Weighted clusters for the spin-1/2 XXZ model on a bond-depleted kagome lattice, J = (−1, 0.4, −0.8), Δ = −4

Spins 1/2 sit on an infinite kagome lattice with 1/6 of its bonds removed. Its 2D cell has nine sites (A1 to A3, B1 to B6), and B4(0,−1) is B4 shifted by (0,−1) cells. Each cell's 15 bonds form three symmetry classes:
class 1, J₁ = −1: A1–B1, A1–B3, A2–B2, A2–B4(0,−1), A3–B5(−1,1), A3–B6 (making three-site paths)
class 2, J₂ = 0.4: A1–A2(1,0), A1–A3(1,0), A2–A3 (making triangles)
class 3, J₃ = −0.8: B1–B2, B1–B5, B2–B5, B3–B4, B3–B6, B4–B6 (making triangles)
H = Σ J (SˣᵢSˣⱼ + SʸᵢSʸⱼ + Δ SᶻᵢSᶻⱼ) counts each bond once, with Δ = −4 and ħ = 1. Bound the ground-state energy per site, e.

Bounds are rounded outwards (lower ones down, upper ones up). Gaps and percentages come from the printed numbers.

Let t₁, t₂, t₃ be the means of ⟨SˣSˣ + SʸSʸ⟩ over each class and z₁, z₂, z₃ those of ⟨SᶻSᶻ⟩ over each class. Then e = −(2/3)t₁ + (2/15)t₂ − (8/15)t₃ + (8/3)z₁ − (8/15)z₂ + (32/15)z₃. One bond splits by its total Sᶻ, with levels −1.5, −0.5, 1 in class 1; 0.2, 0.6, −0.4 in class 2; −1.2, −0.4, 0.8 in class 3. Term by term, e ≥ −(2/3) × 1.5 − (1/3) × 0.4 − (2/3) × 1.2 > −1.9334.

Any state bounds e from above. These repeat a unit along the given cell vectors, perhaps with commuting or disjoint gates on top, so that interval arithmetic can evaluate them on the infinite lattice.
optimized unit | repeated by | e ≤
18 unentangled spins | (1,0) (1,−2) | −0.9777
18 spins with 30 commuting gates exp(−iθSᶻSᶻ), one a bond, in local axes | (1,0) (1,−2) | −1.0332
one 15-site and one 3-site cluster | (1,0) (1,−2) | −1.0260
one 15-site and one 3-site cluster joined by two 4-site and one 2-site gate | (1,0) (1,−2) | −1.0356

For Anderson's cluster bound, spread one cell's total couplings, −6 for t₁, 1.2 for t₂, −4.8 for t₃, 24 for z₁, −4.8 for z₂ and 19.2 for z₃, over the matching terms in a cluster, to make an operator W. Averaged over its symmetry copies, ⟨W⟩ = 9e in the ground state, so e ≥ λ/9 for its lowest eigenvalue λ. The weights can be tuned, and other terms added with weights that cancel over equivalent places, since neither changes that average. These are six of 50 clusters tried with tuned weights, each the best trade-off of bound and simplicity in its size range, except V, picked as a weaker contrast:
I, B1 with its three neighbours and two further sites: B1, B2, B5, A1, B3, A2(1,0)
II, B1 with its three neighbours and four further sites: B1, B2, B5, A1, A2(1,0), A3(1,0), B3, B6
III, a class-1 bond with its five neighbours and three further sites: A1, B1, B5, B2, A2(1,0), A3(1,0), B3, B4, B6, A2
IV, A1 with its four neighbours and seven further sites: A1, B1, B3, B2, B6, A2, A3, A1(−1,0), A2(1,0), A3(1,0), B4, B5
V, a class-3 triangle with its three neighbours and six further sites: B1, B2, B5, A1, A2, A3(1,−1), A3, A1(0,−1), A2(1,0), A1(−1,0), A3(1,0), A2(1,−1)
VI, a 7-site ring with its seven neighbours: A1, B1, B2, A2, A3, B6, B3, A1(−1,0), B4, B5, A2(1,0), A3(1,0), B4(0,−1), B5(−1,1)

The table has certified lower bounds on e, with the number of free weights in brackets. The gap is from a row's best bound to the best trial state's energy, relative to that energy's magnitude, 1.0356.
cluster | sites | bonds by class | equal weights | tuned weights | added pair terms | added four-site terms | gap | seconds
I | 6 | 2+1+3 | −1.1505 | −1.0659 (6) | none free | none free | 2.9% | 0.1
II | 8 | 2+3+4 | −1.2106 | −1.0541 (12) | −1.0514 (24) | not run | 1.5% | 0.4
III | 10 | 3+3+6 | −1.1853 | −1.0475 (18) | −1.0466 (50) | not run | 1.1% | 1
IV | 12 | 4+6+6 | −1.1379 | −1.0473 (12) | −1.0451 (28) | not run | 0.92% | 3
V | 12 | 3+9+3 | −1.1845 | −1.1525 (4) | −1.1434 (12) | not run | 10% | 1
VI | 14 | 6+6+6 | −1.0825 | −1.0446 (14) | −1.0413 (40) | not run | 0.55% | 14
On VI, tuned weights close 81% of the gap from −1.0825 and added pair terms 7.0%. The 10 sites of III beat the 12 of V by 0.0968.

Number the sites of IV from 1 to 12. Each row's terms share its weight evenly.
for | terms | equal weight | mean in a ground state of that W | tuned weight
t₁ | 1–2, 1–3 | −3 | 0.164 | −5.99
t₁ | 4–6, 5–7 | −3 | 0.447 | −0.01
t₂ | 1–9, 1–10 | 0.4 | −0.002 | 1.1
t₂ | 6–7 | 0.2 | −0.004 | 0.05
t₂ | 6–8, 7–8 | 0.4 | −0.007 | 0.01
t₂ | 9–10 | 0.2 | 0.000 | 0.04
t₃ | 2–4, 3–5 | −1.6 | 0.035 | −2.74
t₃ | 2–12, 3–11 | −1.6 | 0.159 | −2.34
t₃ | 4–12, 5–11 | −1.6 | 0.090 | 0.28
z₁ | 1–2, 1–3 | 12 | −0.226 | 23.61
z₁ | 4–6, 5–7 | 12 | −0.244 | 0.39
z₂ | 1–9, 1–10 | −1.6 | 0.211 | −7.23
z₂ | 6–7 | −0.8 | 0.063 | −0.01
z₂ | 6–8, 7–8 | −1.6 | 0.101 | 0
z₂ | 9–10 | −0.8 | 0.250 | 2.44
z₃ | 2–4, 3–5 | 6.4 | 0.073 | 6.33
z₃ | 2–12, 3–11 | 6.4 | −0.224 | 6.46
z₃ | 4–12, 5–11 | 6.4 | −0.094 | 6.41
Equal weights let z₃ be −0.224 on 2–12 but 0.073 on the equivalent 2–4. Tuning gives these two terms the weights 3.23 and 3.17, and both means become −0.082 in a mixture of the tuned W's lowest states. For total Sᶻ = 0, 1, 2, 3, 4, W's lowest levels are −9.4254, −9.4272, −9.4272, −9.3476, −9.2189, and no other sector goes below the least of them. With these rounded weights, interval Cholesky factorization proves W ≥ −9.4272, so e ≥ −1.0475. The table's −1.0473 comes from a separate certificate, with the weights tuned to seven decimals.

The best lower bound is the table's entry for VI with added pair terms, whose certificate isn't printed. So −1.0413 ≤ e ≤ −1.0356, which is 0.0579 to 0.0636 below the unentangled state's −0.9777. Diagonalizing 9 sites with periods (1,0) (0,1) gives an uncertified −0.9084, which the upper bound rules out for the infinite lattice.
uncertified mean | optimum of cluster VI | best trial state | difference × coefficient in e
t₁ | 0.1327 | 0.1136 | 0.0127
t₂ | −0.0021 | −0.0002 | 0.0003
t₃ | 0.0857 | 0.0753 | 0.0055
z₁ | −0.2321 | −0.2353 | −0.0085
z₂ | 0.2130 | 0.2215 | −0.0045
z₃ | −0.0817 | −0.0816 | 0.0002
The last column adds up to 0.0057, which is cluster VI's gap.

Retuning cluster IV, without added terms, at other values of Δ gives these bounds, beside some of its uncertified means:
Δ | e ≥ | z₁ | z₂ | z₃
−7 | −1.7478 | −0.24 | 0.24 | −0.08
−6 | −1.5101 | −0.24 | 0.23 | −0.08
−5 | −1.2757 | −0.24 | 0.22 | −0.08
−3 | −0.8316 | −0.21 | 0.16 | −0.08
−2 | −0.6407 | −0.18 | 0.10 | −0.08
0 | −0.3668 | −0.10 | −0.01 | −0.05
Used as a trial state at another Δ, the original ground state has energy e + (−(2/3)z₁ + (2/15)z₂ − (8/15)z₃)(Δ + 4), which can't be below that row's bound. Since e ≤ −1.0356, Δ = −3 gives −(2/3)z₁ + (2/15)z₂ − (8/15)z₃ ≥ (−0.8316 + 1.0356)/1 ≥ 0.204 and Δ = −6 gives −(2/3)z₁ + (2/15)z₂ − (8/15)z₃ ≤ (−1.5101 + 1.0356)/(−2) ≤ 0.238.